Cutting a C₁₂H₁₂ dication with one pentagon into fragments: lower bounds in the extended Hubbard model

The neutral parent is C₁₂H₁₂, with the SMILES [CH2]C(=C)C1=C([CH2])C(=C)C(=C)C1=C. Its 12 carbons, numbered in that order, have one π orbital each, and the 12 bonds are 1–2–3, 4–5–6, 7–8, 9–10, 11–12, 2–4, 4–11, 5–7, 7–9 and 9–11. The Hamiltonian is H = −t Σ hᵢⱼ + U Σ nᵢ↑nᵢ↓ + V Σ (nᵢ − 1)(nⱼ − 1), where hᵢⱼ = Σσ (c†ᵢσ cⱼσ + h.c.) hops along a bond. Here t = 1, U = 12 and V = 1 on the bonds, so energies are in units of t.

We bound E₀, the lowest energy of this finite lattice model with 10 π electrons, using interacting pieces of at most six atoms.

Bounds are rounded outwards (lower ones down, upper ones up). Gaps and percentages come from the printed numbers.

From above, the best determinant found, with Sᶻ = 2, gives −4.499 and a Lanczos vector of spin 0 over 627,264 determinants gives E₀ ≤ −6.069, with a hopping energy of −7.91. For a lower bound, put xᵢ = nᵢ − 1 and qᵢ = xᵢ²/2. Since Σxᵢ = −2, the on-site terms equal 12Σqᵢ − 12, and any multiple μ(Σxᵢ + 2) can be subtracted. If H is cut into pieces, E₀ is at least the sum of their lowest eigenvalues, each taken over all electron numbers N and spins S (Anderson's bound).

Start with the pentagons with linking pieces. A linking piece is a bond that those rings miss, with its neighbours if that makes at most six. Each term is shared equally among those of the six pieces that contain it. Here μ = −4.8, which leaves a constant of −2.4. Like pieces share a row.

piece | how many | N, S | energy ≥
−(h₁₂ + h₂₃ + h₂₄) − (1/3)(h₄₅ + h₄,₁₁) + 12(q₁ + q₂ + q₃) + 3(q₄ + q₅ + q₁₁) + 4.8(x₁ + x₂ + x₃) + 1.2(x₄ + x₅ + x₁₁) + x₁x₂ + x₂x₃ + x₂x₄ + (1/3)(x₄x₅ + x₄x₁₁) | 1 | 5, 3/2 | −1.447
−(1/3)(h₄₅ + h₅₇) − h₅₆ + 3(q₄ + q₅ + q₇) + 12q₆ + 1.2(x₄ + x₅ + x₇) + 4.8x₆ + (1/3)(x₄x₅ + x₅x₇) + x₅x₆ | 4 | 3, 1/2 | −0.884
−(1/3)(h₄₅ + h₄,₁₁ + h₅₇ + h₇₉ + h₉,₁₁) + 3(q₄ + q₅ + q₇ + q₉ + q₁₁) + 1.2(x₄ + x₅ + x₇ + x₉ + x₁₁) + (1/3)(x₄x₅ + x₄x₁₁ + x₅x₇ + x₇x₉ + x₉x₁₁) | 1 | 4, 1 | −0.685

So E₀ ≥ −2.4 − 1.447 − 4×0.884 − 0.685 = −8.068. The pieces' ground states disagree: ⟨h₄₅⟩ is 0.67 in {1, 2, 3, 4, 5, 11} but 0.75 in {4, 5, 7, 9, 11} (the symmetry-averaged trial state has 0.61), and ⟨q₅⟩ is 0.073 in {1, 2, 3, 4, 5, 11} but 0.207 in {4, 5, 6, 7} (the trial state has 0.123). Moving a little of a term to the piece where it contributes the higher energy raises the sum.

The next table tunes the shares, then adds a free-electron piece that spans the whole graph (its minimum is −Σ|one-electron levels|), and then lets overlapping pieces trade terms Sᵢ·Sⱼ, xᵢxⱼ and longer hops that cancel in the sum. Each entry has its own tuned μ. A piece that lies inside a larger one is dropped.

pieces | how many | atoms in each | equal | tuned | free piece | trades | gap/hopping energy | seconds
bonds | 12 | 2 | −11.067 | −10.863 | −9.909 | −9.909 | 49% | 0.4
stars (an atom and its neighbours) | 6 | 4 | −7.924 | −6.969 | −6.969 | −6.963 | 11% | 0.7
connected triples | 18 | 3 | −9.127 | −8.353 | −8.336 | −8.136 | 26% | 1.1
pentagons with linking pieces | 6 | 4–6 | −7.981 | −6.850 | −6.850 | −6.757 | 8.7% | 4.8
connected sets of four | 30 | 4 | −8.796 | −6.969 | −6.969 | −6.949 | 11% | 9.5
bonds with all their neighbours | 6 | 6 | −7.658 | −6.536 | −6.536 | −6.469 | 5.1% | 16

For the bonds with all their neighbours, the three steps remove 71%, 0% and 4% of the equal shares' gap.

Here is a whole certificate on the bonds with all their neighbours, with the shares from the column “tuned” rounded. Here μ = −4.92, which leaves a constant of −2.16. Copies are images under the symmetries of H. A piece's slack is its mean in the symmetry-averaged trial state less its bound.

piece | copies | N, S | energy ≥ | slack
−(h₁₂ + h₂₃) − 0.92h₂₄ − 0.26(h₄₅ + h₄,₁₁) + 12(q₁ + q₃) + 11.68q₂ + 6.98q₄ + 0.55(q₅ + q₁₁) + 4.92(x₁ + x₃) + 4.76x₂ + 2.92x₄ + 0.38(x₅ + x₁₁) + x₁x₂ + x₂x₃ + 0.74x₂x₄ + 0.94(x₄x₅ + x₄x₁₁) | 1 | 4, 0 | −1.274 | 0.121
−0.04(h₂₄ + h₄,₁₁) − 0.12(h₄₅ + h₅₆) − 0.05h₅₇ + 0.16q₂ + 1.01q₄ + 1.31q₅ + 1.36q₆ + 0.14q₇ + 0.13q₁₁ + 0.08x₂ + 0.43x₄ + 0.54x₅ + 0.56x₆ + 0.06(x₇ + x₁₁) + 0.13x₂x₄ + 0.11x₄x₅ + 0.09x₄x₁₁ + 0.1x₅x₆ + 0.05x₅x₇ | 2 | 5, 1/2 | −0.150 | 0.026
−0.58h₄₅ − 0.88h₅₆ − 0.85h₅₇ − 0.79h₇₈ − 0.39h₇₉ + 1.5q₄ + 9.81q₅ + 10.64q₆ + 8.48q₇ + 9.41q₈ + 1.11q₉ + 0.57x₄ + 3.86(x₅ + x₈) + 4.36x₆ + 3.49x₇ + 0.46x₉ − 0.14x₄x₅ + 0.9x₅x₆ + 0.94x₅x₇ + 0.81x₇x₈ + 0.36x₇x₉ | 2 | 4, 0 | −1.258 | 0.138
−0.1(h₅₇ + h₉,₁₁) − 0.21(h₇₈ + h₉,₁₀) − 0.22h₇₉ + 0.2(q₅ + q₁₁) + 2.27(q₇ + q₉) + 2.59(q₈ + q₁₀) + 0.08(x₅ + x₁₁) + 0.91(x₇ + x₉) + 1.06(x₈ + x₁₀) + 0.01(x₅x₇ + x₉x₁₁) + 0.19(x₇x₈ + x₉x₁₀) + 0.28x₇x₉ | 1 | 4, 0 | −0.302 | 0.034

So E₀ ≥ −2.16 − 1.274 − 2×0.150 − 2×1.258 − 0.302 = −6.552. The slacks of all copies add up to 0.483, which is this certificate's gap, and 57% of that lies in the piece on {4, 5, 6, 7, 8, 9} and its image. The best entry in the table of all the cuts gives −6.469 ≤ E₀ ≤ −6.069.